The hyperfine ground state of a vacancy with 15 nuclei

A spin 1/2, S₁, has H = Σ A S₁·I (model values, MHz) with 3 × ¹¹B (I = 3/2, A = 30), 3 × ¹⁴N (I = 1, A = 20), 3 × ¹⁴N (I = 1, A = 10), 3 × ¹⁴N (I = 1, A = 6) and 3 × ¹¹B (I = 3/2, A = 2). Bound the lowest energy E₀.

Bounds are rounded outwards (lower ones down, upper ones up), term by term in the sums for δ. Errors come from the printed bounds.

E₀ is at least the sum of the minima of H's parts, and for spins a ≤ b a dot product lies between −a(b+1) and ab. Nucleus by nucleus, E₀ ≥ −3×30×(1/2)×(3/2 + 1) − 3×20×(1/2)×(1 + 1) − 3×10×(1/2)×(1 + 1) − 3×6×(1/2)×(1 + 1) − 3×2×(1/2)×(3/2 + 1) = −228.

Call the groups' total spins S₂ to S₆. A star of bonds has no sign problem, so by Perron–Frobenius the ground state has each at its largest size, K = 3×3/2 = 9/2 for S₂, 3×1 = 3 for S₃, 3×1 = 3 for S₄, 3×1 = 3 for S₅ and 3×3/2 = 9/2 for S₆. Lieb–Mattis gives its total spin, S = |9/2 + 3 + 3 + 3 + 9/2 − 1/2| = 35/2. The collinear state gives E₀ ≤ −(1/2)×(30×9/2 + 20×3 + 10×3 + 6×3 + 2×9/2) = −126, and group by group E₀ ≥ −30×(1/2)×(9/2 + 1) − 20×(1/2)×(3 + 1) − 10×(1/2)×(3 + 1) − 6×(1/2)×(3 + 1) − 2×(1/2)×(9/2 + 1) = −160.

Slice the couplings into nested layers, each with one coupling to a sum of spins S(…):
  10 S₁·S₂ ≥ −10×(1/2)×(9/2 + 1) = −27.5
  10 S₁·S(2,3) ≥ −10×(1/2)×(15/2 + 1) = −42.5
  4 S₁·S(2,3,4) ≥ −4×(1/2)×(21/2 + 1) = −23
  4 S₁·S(2,3,4,5) ≥ −4×(1/2)×(27/2 + 1) = −29
  2 S₁·S(2…6) ≥ −2×(1/2)×(18 + 1) = −19
So E₀ ≥ −141.

For spin 1/2 and A > 0 the ground state has every group up and the central spin down, mixed with single flip-flops. Its energy is −ΣAK/2 − δ, where the secular equation reads δ = Σ A²K/(2ΣAK + 2δ − A). Here 2ΣAK = 504 and A²K = 30²×9/2 = 4050, 20²×3 = 1200, 10²×3 = 300, 6²×3 = 108, 2²×9/2 = 18. The right side falls with δ, so upper and lower bounds alternate, starting from half the largest A:
  δ ≤ 15 gives δ ≥ 4050/504 + 1200/514 + 300/524 + 108/528 + 18/532 ≥ 8.03 + 2.33 + 0.57 + 0.2 + 0.03 = 11.16
  δ ≥ 11.16 gives δ ≤ 4050/496.32 + 1200/506.32 + 300/516.32 + 108/520.32 + 18/524.32 ≤ 8.17 + 2.38 + 0.59 + 0.21 + 0.04 = 11.39
  δ ≤ 11.39 gives δ ≥ 4050/496.78 + 1200/506.78 + 300/516.78 + 108/520.78 + 18/524.78 ≥ 8.152 + 2.367 + 0.58 + 0.207 + 0.034 = 11.34
  δ ≥ 11.34 gives δ ≤ 4050/496.68 + 1200/506.68 + 300/516.68 + 108/520.68 + 18/524.68 ≤ 8.155 + 2.369 + 0.581 + 0.208 + 0.035 = 11.348
So E₀ ≥ −(504/4 + 11.348) = −137.348, and E₀ ≤ −137.34.

From above, couple spins of sizes a and b to c (a ⊗ b → c), step by step. In a coupled state Sᵢ acts as gᵢS(X) (projection theorem), with g = 1 at first. Joining X to Y adds the energy G times the product S(X)·S(Y), where G = Σ A gᵢgⱼ over the bonds between them:
  Align S(2,3,4) to 21/2: g = 2/7 for spin 3 and 3/7 for spin 9/2.
  Align S(5,6) to 15/2: g = 2/5 for spin 3 and 3/5 for spin 9/2.
  S₁ with S(2,3,4), 1/2 ⊗ 21/2 → 10: product (110 − 0.75 − 120.75)/2 = −5.75, G = 30×(3/7) + 20×(2/7) + 10×(2/7) = 150/7, energy −1725/14; g scales by (0.75 − 5.75)/110 = −1/22 and 23/22.
  S(1,2,3,4) with S(5,6), 10 ⊗ 15/2 → 35/2: product (323.75 − 110 − 63.75)/2 = 75, G = 6×(−1/22)×(2/5) + 2×(−1/22)×(3/5) = −9/55, energy −135/11.
So E₀ ≤ −1725/14 − 135/11 < −135.48, with S = 35/2.

Diagonalizing 6 states certifies −137.3447 ≤ E₀ ≤ −137.3446 MHz. Measured from the upper end, and relative to the 11.3446 that it gains below the collinear state, the errors are 799% for nuclei, 200% for groups, 32% for layers, 0.030% for δ's lower bound on E₀ and 16% for the coupled state. At total Sᶻ = 35/2, ⟨Sᶻ⟩ ≈ −0.457 for S₁, 4.469 for S₂, 2.991 for S₃, 2.998 for S₄, 2.999 for S₅ and 4.500 for S₆.